Rotating before bounding: the XY model on a star with three arms

Each site has a spin ½ with Pauli matrices X, Y, Z, and a string is a product of these. Enclose the lowest eigenvalue E₀ of
  (a) H = 3X₁X₂ + 3X₁X₃ + X₁X₄ − Y₁Y₂ − Y₁Y₃ + 2Y₁Y₄
  (b) H = −2X₁X₂ − 2X₁X₃ − 2X₁X₄ − Y₁Y₂ − 3Y₁Y₃ − 3Y₁Y₄

Bounds, including intermediate ones, are rounded outwards (lower ones down, upper ones up). Percentages come from the rounded numbers as printed.

(a) A sum Σ aP of mutually anticommuting strings squares to Σ a², so it is at least −√(Σ a²). Splitting the terms into such groups,
  3X₁X₂ − Y₁Y₃ ≥ −√(9 + 1) = −√10
  −Y₁Y₂ + X₁X₄ ≥ −√(1 + 1) = −√2
  3X₁X₃ + 2Y₁Y₄ ≥ −√(9 + 4) = −√13
and E₀ ≥ −√2 − √10 − √13 ≥ −8.1821.

A unitary U = exp(iθG/2) keeps the spectrum but changes this bound, so G and θ can be chosen to improve it. A string P that anticommutes with G becomes U†PU = cP + i·sPG, where c = cos θ and s = sin θ. G = Z₁X₂Y₄ with c = 0.6, s = −0.8 sends
  3X₁X₂ → 1.8X₁X₂ − 2.4Y₁Y₄, 3X₁X₃ → 1.8X₁X₃ − 2.4Y₁X₂X₃Y₄, −Y₁Y₃ → −0.6Y₁Y₃ − 0.8X₁X₂Y₃Y₄, 2Y₁Y₄ → 1.2Y₁Y₄ + 1.6X₁X₂
and gives H′ = 3.4X₁X₂ − 1.2Y₁Y₄ + 1.8X₁X₃ − 2.4Y₁X₂X₃Y₄ + X₁X₄ − Y₁Y₂ − 0.6Y₁Y₃ − 0.8X₁X₂Y₃Y₄.

Grouping again,
  3.4X₁X₂ − 0.6Y₁Y₃ − 2.4Y₁X₂X₃Y₄ ≥ −4.205
  −Y₁Y₂ + X₁X₄ ≥ −1.415
  1.8X₁X₃ − 1.2Y₁Y₄ − 0.8X₁X₂Y₃Y₄ ≥ −2.307
so E₀ ≥ −7.927.

For an upper bound, use the original H and start from the uniform mixture with X₁X₂ = X₁X₃ = X₁X₄ = −1. Apply U in turn for
  G = Z₁X₃Y₄, c₁ = 24/25, s₁ = −7/25
  G = Z₁Y₃X₄, c₂ = 24/25, s₂ = 7/25
  G = Z₁Y₂X₄, c₃ = 24/25, s₃ = 7/25
Only products of the fixed strings have nonzero means in the starting state, so ⟨X₁X₂⟩ = −c₁c₂ = −576/625, ⟨X₁X₃⟩ = −c₁c₃ = −576/625, ⟨X₁X₄⟩ = −c₂c₃ = −576/625, ⟨Y₁Y₂⟩ = c₂s₃ = 168/625, ⟨Y₁Y₃⟩ = s₂c₃ = 168/625, ⟨Y₁Y₄⟩ = s₁ = −7/25. This gives ⟨H⟩ = 3·(−576/625) + 3·(−576/625) − 576/625 − 168/625 − 168/625 + 2·(−7/25) = −7.5488.

Hence −7.927 ≤ E₀ ≤ −7.5488, a gap of 5.0% of the trial energy's depth below the spectrum's mean (at 0). Numerically (uncertified) E₀ ≈ −7.7224, so the lower bound has 54% of the slack.

(b) Grouping the terms,
  −2X₁X₂ − 3Y₁Y₃ ≥ −√(4 + 9) = −√13
  −Y₁Y₂ − 2X₁X₄ ≥ −√(1 + 4) = −√5
  −2X₁X₃ − 3Y₁Y₄ ≥ −√(4 + 9) = −√13
and E₀ ≥ −√5 − 2√13 ≥ −9.4472.

G = Z₁Y₃X₄ with c = 0.6, s = −0.8 sends
  −2X₁X₂ → −1.2X₁X₂ + 1.6Y₁X₂Y₃X₄, −2X₁X₄ → −1.2X₁X₄ + 1.6Y₁Y₃, −Y₁Y₂ → −0.6Y₁Y₂ − 0.8X₁Y₂Y₃X₄, −3Y₁Y₃ → −1.8Y₁Y₃ − 2.4X₁X₄
and gives H′ = −1.2X₁X₂ + 1.6Y₁X₂Y₃X₄ − 2X₁X₃ − 3.6X₁X₄ − 0.2Y₁Y₃ − 0.6Y₁Y₂ − 0.8X₁Y₂Y₃X₄ − 3Y₁Y₄.

Grouping again,
  −1.2X₁X₂ − 0.2Y₁Y₃ − 0.8X₁Y₂Y₃X₄ ≥ −1.457
  −0.6Y₁Y₂ − 3.6X₁X₄ + 1.6Y₁X₂Y₃X₄ ≥ −3.985
  −2X₁X₃ − 3Y₁Y₄ ≥ −3.606
so E₀ ≥ −9.048.

For an upper bound, use the original H and start from the uniform mixture with Y₁Y₂ = Y₁Y₃ = Y₁Y₄ = 1. Apply U in turn for
  G = Z₁X₃Y₄, c₁ = 15/17, s₁ = 8/17
  G = Z₁Y₃X₄, c₂ = 15/17, s₂ = 8/17
  G = Z₁X₂Y₄, c₃ = 24/25, s₃ = 7/25
Then ⟨X₁X₂⟩ = c₁s₃ = 21/85, ⟨X₁X₃⟩ = s₁c₃ = 192/425, ⟨X₁X₄⟩ = s₂ = 8/17, ⟨Y₁Y₂⟩ = c₁c₂ = 225/289, ⟨Y₁Y₃⟩ = c₂c₃ = 72/85, ⟨Y₁Y₄⟩ = c₁c₃ = 72/85. This gives ⟨H⟩ = −2·(21/85) − 2·(192/425) − 2·(8/17) − 225/289 − 3·(72/85) − 3·(72/85) ≤ −8.1997.

Hence −9.048 ≤ E₀ ≤ −8.1997, a gap of 10% of the trial energy's depth below the spectrum's mean (at 0). Numerically E₀ ≈ −8.7541, so the upper bound has 65% of the slack.